Stability against breakup of charges (+4, −1, −1, −1, −1) of masses (2, 2, 2, 2, 1)

Five point charges move in continuous three-dimensional space, with H = Σ pᵢ²/2mᵢ + Σᵢ<ⱼ qᵢqⱼ/rᵢⱼ and ħ = 1. Particles 1 to 5 have charges +4, −1, −1, −1, −1 and masses 2, 2, 2, 2, 1. E is the bottom of the spectrum, at zero total momentum. No exclusion principle is imposed, as if identical particles were bosons or all had different internal states. Labels such as 12 name groups of particles. Is there a bound state, and by how much?

All bounds are rounded outwards (lower ones down, upper ones up). Percentages come from the printed numbers and, except the first trial function's, are rounded down.

By the HVZ theorem the continuum starts at the lowest breakup into two fragments. A trial energy proves binding only against lower bounds on those. A fragment with no attraction counts as 0, and a pair with attraction −g/r and ν = 1/mᵢ + 1/mⱼ has −g²/(2ν). Triples are bounded below by a verified local energy (Barta) or by their pairs, and quadruples by a splitting into triples. Upper bounds come from Gaussians or from their own breakups. Rounded outwards:
12, 13, 14: g = 4, ν = 1, energy −8
15: g = 4, ν = 1.5, energy [−5.3334, −5.3333]
123, 124, 134: [−14.1544, −14.1139], at least 76% below its pair 12
125, 135, 145: [−11.7205, −11.7004], at least 46% below its pair 12
1234: [−18.4519, −18.1699]
1235, 1245, 1345: [−16.3959, −16.1970]

The breakups, up to symmetry, are:
fragments | their charges | energy
1234 + 5 | +1, −1 | [−18.4519, −18.1699]
1235 + 4 | +1, −1 | [−16.3959, −16.1970]
123 + 45 | +2, −2 | [−14.1544, −14.1139]
125 + 34 | +2, −2 | [−11.7205, −11.7004]
235 + 14 | −3, +3 | −8
234 + 15 | −3, +3 | [−5.3334, −5.3333]
2345 + 1 | −4, +4 | 0
The lowest is 1234 + 5. If the lowest breakup has oppositely charged fragments, their 1/r tail binds them. Here every breakup is of that type. So the system is bound whatever a trial function gives.

A first trial function is exp(−Σ aᵢⱼrᵢⱼ²), with a₁₂ = a₁₃ = a₁₄ = 3.0, a₁₅ = 0.21 and the rest zero. Its kinetic energy is (3/2)Σaν ≈ (3/2)(3 × 3.0 × 1 + 0.21 × 1.5) ≈ 13.97. Each ⟨1/r⟩ is √(8/(πΩ)), where Ω is the pair's resistance in a network of conductances aᵢⱼ: Ω₁₂ = Ω₁₃ = Ω₁₄ = 0.3333, Ω₁₅ = 4.762, Ω₂₃ = Ω₂₄ = Ω₃₄ = 0.6667, Ω₂₅ = Ω₃₅ = Ω₄₅ = 5.095. The potential energy is −12 × 2.764 − 4 × 0.7313 + 3 × 1.954 + 3 × 0.7070 ≈ −28.11. The total, about −14.14, is 23% short of −18.4519.

Sums of such Gaussians, symmetrized and with every aᵢⱼ locally optimized as a random search adds terms, under a growing cap on their widths, give in ball arithmetic the upper bounds U. Margins are relative, and rounded down.
Gaussians | U | margin below −18.4519 | below −18.1699 (no proof) | seconds
1 | −17.03 | −7.71% | −6.28% | 0.03
4 | −18.60 | 0.802% | 2.36% | 0.2
12 | −18.84 | 2.10% | 3.68% | 1
35 | −18.9072 | 2.46% | 4.05% | 2.8
100 | −18.9149 | 2.50% | 4.10% | 8.6
300 | −18.9157 | 2.51% | 4.10% | 48

U first passes −18.4519 with four Gaussians. The system is bound, by at least 0.463. A separate splitting of H into triples gives E ≥ −19.561, so the binding energy is at most 1.40.

In the last trial state (⟨1/r⟩ is rounded so as to raise the energy, and ⟨r⟩ is uncertified):
pairs | qᵢqⱼ | ⟨1/r⟩ | ⟨r⟩ | ⟨r⟩ of the pair alone
12, 13, 14 | −4 | 3.5276 | 0.439 | 0.375
15 | −4 | 1.5103 | 1.09 | 0.563
23, 24, 34 | +1 | 2.2722 | 0.597 | –
25, 35, 45 | +1 | 1.2419 | 1.17 | –